Cutting Clar's goblet into fragments: lower bounds in the Hubbard model

The molecule is C₃₈H₁₈, with the SMILES [CH]1C=Cc2cc3cccc4cc5c6cc7cccc8c7c7c9c(cccc9cc(c9cc1c2c(c34)c95)c67)[CH]8. Its 38 carbons, numbered in that order, have one π orbital each, and the 48 bonds are 1–2–…–35, 1–32, 4–33, 6–35, 10–35, 12–36, 13–37, 15–20, 19–38, 21–37, 22–27, 23–38, 29–37, 30–36 and 34–36. The Hamiltonian is H = −t Σ hᵢⱼ + U Σ nᵢ↑nᵢ↓, where hᵢⱼ = Σσ (c†ᵢσ cⱼσ + h.c.) hops along a bond. Here t = 1 and U = 12, so energies are in units of t.

We bound E₀, the lowest energy of this finite lattice model with 38 π electrons, using interacting pieces of at most six atoms.

Bounds are rounded outwards (lower ones down, upper ones up). Gaps and percentages come from the printed numbers.

From above, the best determinant found, which breaks spin symmetry with |n↑ − n↓| up to 0.97, gives −7.911 and a matrix-product state of bond dimension 300 gives E₀ ≤ −9.991, with a hopping energy of −19.5. For a lower bound, put xᵢ = nᵢ − 1 and qᵢ = xᵢ²/2. Since Σxᵢ = 0, the on-site terms equal 12Σqᵢ. If H is cut into pieces, E₀ is at least the sum of their lowest eigenvalues, each taken over all electron numbers N and spins S (Anderson's bound).

Start with the hexagons. Each term is shared equally among those of the 11 pieces that contain it. Like pieces share a row.

piece | how many | N, S | energy ≥
−(h₁₂ + h₁,₃₂ + h₂₃ + h₃₄) − (1/2)(h₄,₃₃ + h₃₂,₃₃) + 12(q₁ + q₂ + q₃) + 6(q₄ + q₃₂) + 4q₃₃ | 4 | 6, 0 | −1.369
−(h₄₅ + h₅₆) − (1/2)(h₄,₃₃ + h₆,₃₅ + h₃₃,₃₄ + h₃₄,₃₅) + 6(q₄ + q₆) + 12q₅ + 4(q₃₃ + q₃₄ + q₃₅) | 6 | 6, 0 | −1.241
−(h₁₂,₁₃ + h₂₉,₃₀) − (1/2)(h₁₂,₃₆ + h₁₃,₃₇ + h₂₉,₃₇ + h₃₀,₃₆) + 6(q₁₂ + q₁₃ + q₂₉ + q₃₀) + 4(q₃₆ + q₃₇) | 1 | 6, 0 | −1.522

So E₀ ≥ −4×1.369 − 6×1.241 − 1.522 = −14.444. The pieces' ground states disagree: ⟨h₁₂,₃₆⟩ is 0.41 in {12, 13, 29, 30, 36, 37} but 0.50 in {10, 11, 12, 34, 35, 36} (the symmetry-averaged trial state has 0.39), and ⟨q₁₂⟩ is 0.029 in {10, 11, 12, 34, 35, 36} but 0.048 in {12, 13, 29, 30, 36, 37} (the trial state has 0.024). Moving a little of a term to the piece where it contributes the higher energy raises the sum.

The next table tunes the shares, then adds a free-electron piece that spans the whole graph (its minimum is −Σ|one-electron levels|), and then lets overlapping pieces trade terms Sᵢ·Sⱼ, xᵢxⱼ and longer hops that cancel in the sum.

pieces | how many | atoms in each | equal | tuned | free piece | trades | gap/hopping energy | seconds
bonds | 48 | 2 | −35.45 | −35.04 | −33.72 | −33.72 | 122% | 2.1
stars (an atom and its neighbours) | 38 | 3–4 | −18.37 | −13.07 | −13.07 | −12.80 | 14% | 5.6
connected triples | 78 | 3 | −21.21 | −16.94 | −16.94 | −16.90 | 35% | 9.0
hexagons | 11 | 6 | −14.45 | −14.31 | −14.31 | −14.30 | 22% | 12
connected sets of four | 148 | 4 | −20.13 | −12.73 | −12.73 | −12.17 | 11% | 83
bonds with all their neighbours | 48 | 4–6 | −17.05 | −11.74 | −11.74 | −11.31 | 6.8% | 72

For the bonds with all their neighbours, the three steps remove 75%, 0% and 6% of the equal shares' gap. The stars end above the hexagons, although the latter have up to six atoms.

Here is a whole certificate on the bonds with all their neighbours, with the shares from the column “tuned” rounded. Copies are images under the symmetries of H. A piece's slack is its mean in the symmetry-averaged trial state less its bound.

piece | copies | N, S | energy ≥ | slack
−0.27h₁₂ − 0.5h₂₃ − 0.22h₃₄ + 0.37q₁ + 5.73q₂ + 5.51q₃ − 0.06q₄ | 4 | 3, 1/2 or 5, 1/2 | −0.258 | 0.026
−0.52h₁₂ − 0.23h₁,₃₂ − 0.28h₂₃ + 5.81q₁ + 5.94q₂ + 0.39q₃ − 0.06q₃₂ | 4 | 4, 0 | −0.266 | 0.027
−0.21(h₁₂ + h₃₁,₃₂) − 0.4h₁,₃₂ − 0.18h₃₂,₃₃ + 5.11q₁ + 0.15q₂ + 0.49q₃₁ + 4.07q₃₂ + 0.02q₃₃ | 4 | 5, 1/2 | −0.245 | 0.035
−0.11(h₁,₃₂ + h₄,₃₃ + h₃₁,₃₂ + h₃₃,₃₄) − 0.23h₃₂,₃₃ + 0.17q₁ + 0.07q₄ + 0.18q₃₁ + 2.39q₃₂ + 2.72q₃₃ + 0.06q₃₄ | 4 | 6, 0 | −0.159 | 0.028
−0.26h₁,₃₂ − 0.23h₃₀,₃₁ − 0.5h₃₁,₃₂ − 0.24h₃₂,₃₃ + 0.54q₁ − 0.07q₃₀ + 5.71q₃₁ + 5.41q₃₂ + 0.25q₃₃ | 4 | 4, 1 or 6, 1 | −0.301 | 0.045
−0.22h₂₃ − 0.42h₃₄ − 0.23h₄₅ − 0.19h₄,₃₃ + 0.18q₂ + 5.43q₃ + 4.39q₄ + 0.59q₅ − 0.01q₃₃ | 4 | 5, 1/2 | −0.256 | 0.034
−0.24h₃₄ − 0.45h₄₅ − 0.22h₄,₃₃ − 0.2h₅₆ + 0.49q₃ + 4.87q₄ + 5.19q₅ − 0.06q₆ + 0.22q₃₃ | 4 | 4, 1 or 6, 1 | −0.271 | 0.040
−0.12(h₃₄ + h₄₅ + h₃₂,₃₃ + h₃₃,₃₄) − 0.26h₄,₃₃ + 0.18q₃ + 2.62q₄ + 0.22q₅ + 0.07q₃₂ + 2.94q₃₃ + 0.06q₃₄ | 4 | 6, 0 | −0.179 | 0.032
−0.22h₄,₃₃ − 0.23h₃₂,₃₃ − 0.47h₃₃,₃₄ − 0.19h₃₄,₃₅ − 0.2h₃₄,₃₆ + 0.17(q₄ + q₃₂) + 5.57q₃₃ + 4.45q₃₄ + 0.19q₃₅ + 0.16q₃₆ | 4 | 6, 0 | −0.317 | 0.062
−0.18h₁₀,₁₁ − 0.44h₁₁,₁₂ − 0.22h₁₂,₁₃ − 0.23h₁₂,₃₆ − 0.05q₁₀ + 4.83q₁₁ + 5.03q₁₂ + 0.23q₁₃ + 0.25q₃₆ | 4 | 5, 1/2 | −0.258 | 0.039
−0.12(h₁₁,₁₂ + h₁₃,₁₄) − 0.24h₁₂,₁₃ − 0.1(h₁₂,₃₆ + h₁₃,₃₇) + 0.27(q₁₁ + q₁₄) + 2.47(q₁₂ + q₁₃) + 0.03(q₃₆ + q₃₇) | 2 | 6, 0 | −0.167 | 0.029
−0.21h₁₁,₁₂ − 0.16h₁₂,₁₃ − 0.39h₁₂,₃₆ − 0.17h₃₀,₃₆ − 0.18h₃₄,₃₆ + 0.52q₁₁ + 4.13q₁₂ − 0.01q₁₃ + 0.14q₃₀ + 0.15q₃₄ + 4.16q₃₆ | 4 | 6, 0 | −0.270 | 0.048
−0.11(h₁₂,₃₆ + h₃₀,₃₆ + h₃₃,₃₄ + h₃₄,₃₅) − 0.24h₃₄,₃₆ + 0.08(q₁₂ + q₃₀) + 0.1(q₃₃ + q₃₅) + 2.56q₃₄ + 2.8q₃₆ | 2 | 6, 0 | −0.159 | 0.031

So E₀ ≥ −4×0.258 − 4×0.266 − 4×0.245 − 4×0.159 − 4×0.301 − 4×0.256 − 4×0.271 − 4×0.179 − 4×0.317 − 4×0.258 − 2×0.167 − 4×0.270 − 2×0.159 = −11.772. The slacks of all copies add up to 1.784, which is this certificate's gap up to rounding, and 14% of that lies in the piece on {4, 32, 33, 34, 35, 36} and its images. The best entry in the table of all the cuts gives −11.31 ≤ E₀ ≤ −9.991.